Orientation of ¹²¹Sb¹⁴N in 15 kV/cm

Treat ¹²¹Sb¹⁴N as a rigid linear rotor with B = 11.69 GHz. A static field of 15 kV/cm acts on its dipole of 3.84 D (B3LYP/def2-TZVPPD). The coupling is 0.5034 GHz per D·kV/cm. In units of B, rounded, with constants dropped and nuclear spin ignored,

H = J² − 2.48 cos θ,

where θ is the angle between axis and field. The angular momentum J has projection M = 0 on the field. Bound the lowest energy E in this sector, and its ⟨cos θ⟩. All claims are about this model, not about experiment.

Bounds, including derived ones and the tabulated min U and max U, are rounded outwards (lower ones down, upper ones up). Slacks come from the printed numbers.

Put c = cos θ and write the state's θ dependence as f(c). Then H takes f to −(1 − c²)f″ + 2cf′ + (−2.48c)f. Dropping the derivatives gives E ≥ −2.48, from c = 1. The field-free state f = 1 has ⟨c⟩ = 0 and ⟨c²⟩ = 1/3, so E ≤ 0.0000.

For f = exp(∫W dc) the local energy is

U = −2.48c + 2cW − (1 − c²)(W′ + W²),

and Barta's inequalities put E between its least and greatest values on [−1, 1]. The least is concave in W, so finding a good polynomial W is a convex problem.

W = 0.84 gives U = −0.7056 − 0.8c + 0.7056c², with minimum −0.932 at c = 0.57.

W = 0.9905 − 0.167c gives U ≈ −0.81409 − 0.16817c + 0.4522c² − 0.33083c³ + 0.02789c⁴, with minima −0.8329 at c = 0.26 and −0.8330 at c = 1.

W = 1.0383 − 0.269c + 0.07c² gives U ≈ −0.809067 + 0.015205c + 0.053344c² − 0.240945c³ + 0.212823c⁴ − 0.03766c⁵ + 0.0049c⁶, with minima −0.80981 at c = −0.09 and −0.81009 at c = 0.77.

In the table, Ritz's upper bound uses a polynomial f of one degree more than W. Degree 25 gives E ≤ −0.80197262, which is 0.802 below the field-free state's energy. Slack is the distance from min U up to that bound, relative to 0.802. The moments are those of the dual optimum, an uncertified distribution on the lowest points of U.

degree of W | min U | slack | max U | Ritz | ⟨c⟩ | ⟨c²⟩ | time
0 | −0.94 | 17% | 0.8 | −0.746 | 0.568 | 0.323 | 30 ms
1 | −0.833 | 3.9% | 0.17 | −0.8009 | 0.544 | 0.426 | 50 ms
2 | −0.8101 | 1.0% | −0.27 | −0.8019662 | 0.539 | 0.443 | 60 ms
3 | −0.8047 | 0.34% | −0.51 | −0.80197260 | 0.537 | 0.447 | 100 ms
5 | −0.80227 | 0.037% | −0.743 | −0.80197262 | 0.536 | 0.449 | 100 ms
7 | −0.802002 | 0.0037% | −0.7933 | −0.80197262 | 0.536 | 0.449 | 200 ms
10 | −0.80197342 | 0.00010% | −0.80164 | −0.80197262 | 0.536 | 0.449 | 400 ms

The state of degree 25 has ⟨c⟩ = 0.536 and ⟨c²⟩ = 0.449. Altogether −0.80197342 ≤ E ≤ −0.80197262, or about −9.375 GHz for ¹²¹Sb¹⁴N. Ritz's bound is at least as close as Barta's in every row. The constant W = 2.48/2 would make U flat, and the bound exact, if the cos²θ coupling were W² ≈ 1.54 in place of 0.

E is concave in the coupling x = 2.48 of cos θ, with slope −⟨cos θ⟩. Lower bounds on either side (each from its own W), with the Ritz bound at x (rounded up), therefore enclose the slope. W of degree 0 gives E ≥ −0.42 at x = 1.48 and E ≥ −1.54 at 3.48, so (−0.42 + 0.8)/1 ≤ ⟨cos θ⟩ ≤ (−0.8 + 1.54)/1, or 0.38 ≤ ⟨cos θ⟩ ≤ 0.74. W of degree 1 gives E ≥ −0.35 at x = 1.48 and E ≥ −1.42 at 3.48, so (−0.35 + 0.8)/1 ≤ ⟨cos θ⟩ ≤ (−0.8 + 1.42)/1, or 0.45 ≤ ⟨cos θ⟩ ≤ 0.62. W of degree 10 gives E ≥ −0.796621 at x = 2.47 and E ≥ −0.807336 at 2.49, so (−0.796621 + 0.801972)/0.01 ≤ ⟨cos θ⟩ ≤ (−0.801972 + 0.807336)/0.01, or 0.5351 ≤ ⟨cos θ⟩ ≤ 0.5364. The mean dipole of ¹²¹Sb¹⁴N along the field is between 2.0547 and 2.0598 D.

Gaps and ratios use the printed bounds unless stated. Intermediate decimals and uncertified values are each rounded from full precision. The final lower bound is the table's at degree 10.